Delsarte–Yudin bounds for 160 particles on the sphere S¹⁸ with the Riesz repulsion 1/r⁶

N = 160 classical particles lie on the unit sphere in ℝ¹⁹, and r is the chord between two. The energy E sums 1/r⁶ over all 12720 pairs, and E₀ is its minimum.

Bounds are rounded outwards (lower ones down, upper ones up). Gaps come from the printed bounds, and shares of the gap are rounded so that they add up.

With t = x·y = 1 − r²/2, a pair has f(t) = 1/(2 − 2t)³. The zonal polynomials of S¹⁸ are P₁ = t, P₂ = (19t² − 1)/18, P₃ = (7t³ − t)/6, P₄ = (161t⁴ − 42t² + 1)/120, … By the addition theorem, each structure factor S_k = 1 + (1/80) Σ_pairs P_k(t) is a sum of squares. For h = Σ c_k P_k,
E = 12800 c₀ − 80 h(1) + Σ_pairs (f − h) + 80 Σ_(k≥1) c_k S_k,
so E₀ ≥ 12800 c₀ − 80 h(1) if h ≤ f and c₁, c₂, … ≥ 0.

Where should h touch f? The uniform moments are ⟨t^j⟩ = 0, 1/19, 0, 1/133, … If S₁ to S_m vanished, a particle's 159 partners would have Σ t^j = 160⟨t^j⟩ − 1 = −1, 141/19, −1, 27/133, … up to j = m. Rule m, the Gauss or Radau quadrature for these sums, puts w partners at each root t of a polynomial. As f's derivatives are nonnegative, its Hermite interpolant there is an h ≤ f. Each has c_k ≥ 0, and proves E₀ ≥ 80 Σ w f. The last column is the rule's own 1 + Σ w P_(m+1)(t), which no real configuration can make negative. All entries are calculated from the unrounded t and w.
m | polynomial | t (w) | f(t) | lower bound | S_(m+1)
1 | 159t + 1 | −0.006 (159) | 0.1227 | 1560 | −7.8
2 | (t + 1)(1501t − 61) | −1 (7.17), 0.041 (151.83) | 0.01563, 0.1416 | 1728 | −7.2
3 | 1330t² + 171t − 61 | −0.288 (58.88), 0.159 (100.12) | 0.05852, 0.2104 | 1960.7 | 0.36
At m = 4 the rule needs w = −0.41 at t = −1. Rule 3 has S₅ = 1.4, S₆ = 1.2, S₇ = 0.85, S₈ = 0.94, S₉ = 1.0, and nothing negative up to k = 16, so by duality those degrees add nothing.

For an explicit h of degree 3, round the nodes to −0.3, −0.3, 0.15, 0.15 (doubled where h is tangent). Calculated unrounded and shown to 5 decimals, f's divided differences are
order 0: 0.0569, 0.0569, 0.20354, 0.20354
order 1: 0.1313, 0.32588, 0.71838
order 2: 0.4324, 0.87223
order 3: 0.97739
h = 0.0569 + 0.1313(t + 0.3) + 0.4324(t + 0.3)² + 0.97739(t + 0.3)²(t − 0.15)
= 0.12201 + 0.39074t + 0.87223t² + 0.97739t³
= 0.16791 + 0.53037 P₁ + 0.82632 P₂ + 0.83776 P₃.
Here f − h = (t + 0.3)²(t − 0.15)² f⁽⁴⁾(ξ)/24 ≥ 0, h(1) = 2.36236 and E₀ ≥ 1960.

The best of 156 numerical descents has, numerically, 160 inequivalent sites, with t from −0.511 to 0.299. Its verified energy gives 1960.7 ≤ E₀ ≤ 1983.0. Random positions average 2413.4, so the correlation energy (the amount that the upper bound saves) is 430.4. Relative to the correlation energy, the gap is 98% at degree 1, 59% at 2 and 5.2% at 3.

Of the remaining gap of 22.3, Σ (f − h) supplies 95.0% (all shares are uncertified, and from unrounded values). Here the trial's pairs are assigned to the relaxed optimum's nearest shell in t:
r | partners, relaxed | partners, trial | share of gap
1.297 | 100 | 100.29 | 59.4%
1.605 | 58.9 | 58.71 | 35.6%
The S_k supply 5.0%. Forbidding P_k at degree 3 adds the last column to the relative gap. A 0 means zero within the solvers' tolerance.
k | c_k | relaxed S_k | trial S_k | share of gap | loss
1 | 0.537 | 0 | 2.0×10⁻⁶ | under 0.1% | 320%
2 | 0.841 | 0 | 0.0010 | 0.3% | 93%
3 | 0.891 | 0 | 0.015 | 4.7% | 54%

No slack term can exceed the gap, so a ground state has every r ≥ 0.58 (by interval bounds on the last f − h; the trial's least is 1.184).